Order of two Bloch levels at k = (1, 0, 0) in a base-centred monoclinic lattice with space group C2/c

A particle in the infinite continuum has H = −∇² + V, with

V = C₁ − 1.5 C₂
C₁ = cos x cos y
C₂ = sin(x − z) sin y

The coordinates are the phases bᵢ·r of the conventional cell's reciprocal basis, so ∇² = ∂x² + 0.5∂x∂z + 1.25∂y² + 1.5∂z², with energies in units of ħ²b₁²/2m. Reciprocal vectors G = (h, j, l) have integer entries with h + j even, and |G|² = h² + 0.5hl + 1.25j² + 1.5l².

At Bloch vector k = (1, 0, 0), sector A is even under (x, y, z) → (x, −y, z + π), and odd under (−x, −y, −z). Sector B is even under (−x, −y, −z) and (x, −y, z + π). Bound their lowest levels, E_A and E_B, and Δ = E_B − E_A.

Bounds are rounded outwards (lower ones down, upper ones up). Percentages, and bounds on Δ for this V, come from the printed numbers.

Term by term V ≥ −(1×1 + 1.5×1) = −2.5, and subdividing the cell proves V ≥ v = −1.81.

Sector A has symmetrized waves of kinetic energy 1, 2.75, 5.25, …, of which nine are needed.

function | kinetic energy t | mean square
f₁ = sin x | 1 | 1/2
f₂ = sin y cos z | 2.75 | 1/4
f₃ = sin 2x cos y | 5.25 | 1/4
f₄ = cos(2x − z) sin y | 5.75 | 1/4
f₅ = sin x cos 2y | 6 | 1/4
f₆ = sin(x − 2z) | 6 | 1/2
f₇ = cos(x − z) sin 2y | 7 | 1/4
f₈ = cos(x + z) sin 2y | 8 | 1/4
f₉ = sin(x − 2z) cos 2y | 11 | 1/4

C₁f₁ = (1/2) f₃
C₂f₁ = (1/2) f₂ − (1/2) f₄
Vf₁ = −0.75 f₂ + 0.5 f₃ + 0.75 f₄
C₁f₂ = (1/4) f₇ + (1/4) f₈
C₂f₂ = (1/4) f₁ − (1/4) f₅ + (1/4) f₆ − (1/4) f₉
Vf₂ = −0.375 f₁ + 0.375 f₅ − 0.375 f₆ + 0.25 f₇ + 0.25 f₈ + 0.375 f₉

So f₁ has energy θ = 1, and squared couplings (after normalization) w₂ = 0.75²/2 = 0.28125, w₃ = 0.5²/2 = 0.125 and w₄ = 0.75²/2 = 0.28125. Orthogonal to f₁ and f₂, H ≥ t + v ≥ 5.25 − 1.81 = 3.44. So E = 0.716 is a lower bound if the Schur complement of H − E on f₁ and f₂ is nonnegative. Each other function lowers that by at most the product of its couplings over t + v − E, which leaves 1/2 × [[a, b], [b, c]], with
a = 0.284 − 0.125/2.724 − 0.28125/3.224 ≥ 0.1508
c = 1.017 − 0.2109375/3.474 − 0.03125/4.474 − 0.03125/5.474 − 0.0703125/8.474 ≥ 0.9352
b = −0.375
As a > 0 and ac ≥ b², E_A ≥ 0.716. From above, f₁ + u f₂ has energy (1 − 0.75 u + 1.375 u²)/(1 + 0.5 u²), and u = 0.4 gives E_A ≤ 0.852.

Sector B starts at t = 1, 1.25, 2.75, …, of which seven are needed.

function | t | mean square
g₁ = cos x | 1 | 1/2
g₂ = cos y | 1.25 | 1/2
g₃ = sin y sin z | 2.75 | 1/4
g₄ = cos 2x cos y | 5.25 | 1/4
g₅ = sin(2x − z) sin y | 5.75 | 1/4
g₆ = cos x cos 2y | 6 | 1/4
g₇ = sin(x − z) sin 2y | 7 | 1/4

C₁g₁ = (1/2) g₂ + (1/2) g₄
C₂g₁ = −(1/2) g₃ + (1/2) g₅
Vg₁ = 0.5 g₂ + 0.75 g₃ + 0.5 g₄ − 0.75 g₅
C₁g₂ = (1/2) g₁ + (1/2) g₆
C₂g₂ = (1/2) g₇
Vg₂ = 0.5 g₁ + 0.5 g₆ − 0.75 g₇

Here θ = 1, and w₂ = 0.5² = 0.25, w₃ = 0.75²/2 = 0.28125, w₄ = 0.5²/2 = 0.125 and w₅ = 0.75²/2 = 0.28125. Keeping g₁ and g₂, with E = 0.22 below 2.75 − 1.81:
a = 0.78 − 0.28125/0.72 − 0.125/3.22 − 0.28125/3.72 ≥ 0.274
c = 1.03 − 0.125/3.97 − 0.28125/4.97 ≥ 0.941
b = 0.5
As a > 0 and ac ≥ b², E_B ≥ 0.22. From above, g₁ + u g₂ has energy (1 + u + 1.25 u²)/(1 + u²), and u = −0.78 gives E_B ≤ 0.61.

So far −0.632 ≤ Δ ≤ −0.106, which already puts B lower. Now let P project on a sector's n functions of least kinetic energy, listed above or not. Ritz's upper bound ignores the rest. Schur's lower bound keeps the couplings to them, but lowers V to −1.81 among them. Aronszajn's lowers W = V + 1.81 ≥ 0 to WP(PWP)⁻¹PW, and also bounds the second level, which Temple's inequality needs.

sector | n | Ritz (upper) | Schur | Aronszajn | Temple | (upper − best lower)/splitting | time
A | 1 | 1.00 | 0.37 | 0.47 | −0.50 | 169% | 4 ms
A | 3 | 0.826 | 0.732 | 0.739 | 0.651 | 28% | 5 ms
A | 7 | 0.7667 | 0.7628 | 0.7630 | 0.7522 | 1.2% | 4 ms
A | 16 | 0.76403 | 0.76357 | 0.76358 | 0.76123 | 0.14% | 6 ms
A | 37 | 0.7636334 | 0.7636318 | 0.7636318 | 0.7636150 | 0.00051% | 7 ms
B | 1 | 1.00 | −0.73 | −0.59 | no bound | 506% | 3 ms
B | 3 | 0.53 | 0.41 | 0.42 | 0.06 | 35% | 3 ms
B | 7 | 0.471 | 0.441 | 0.443 | 0.330 | 8.9% | 3 ms
B | 16 | 0.45018 | 0.44960 | 0.44962 | 0.44376 | 0.18% | 4 ms
B | 36 | 0.4496846 | 0.4496832 | 0.4496832 | 0.4496563 | 0.00045% | 6 ms

Hence −0.3139502 ≤ Δ ≤ −0.3139472, and B is lower. Among all the levels at this k (uncertified), E_A is band 3 and E_B is band 1.

First-order perturbation theory gives Δ = 0, missing the splitting. Second order gives 1 − 0.28125/1.75 − 0.125/4.25 − 0.28125/4.75 ≈ 0.7507 for A, which is provably too low, by about 4.1% of |Δ|. For B it gives 1 − 0.25/0.25 − 0.28125/1.75 − 0.125/4.25 − 0.28125/4.75 ≈ −0.2493, which is provably too low, by about 223% of |Δ|.

By Hellmann–Feynman, ⟨C⟩ is a level's slope in that term's amplitude. Every term has mean 0 in f₁ and g₁. The means in the converged states are uncertified, and the last column is proved.

term | mean in state A | in state B | Δ without the term
C₁ | −0.05 | −0.49 | [−0.000001, 0.000001]
C₂ | 0.26 | 0.18 | [−0.388, −0.387]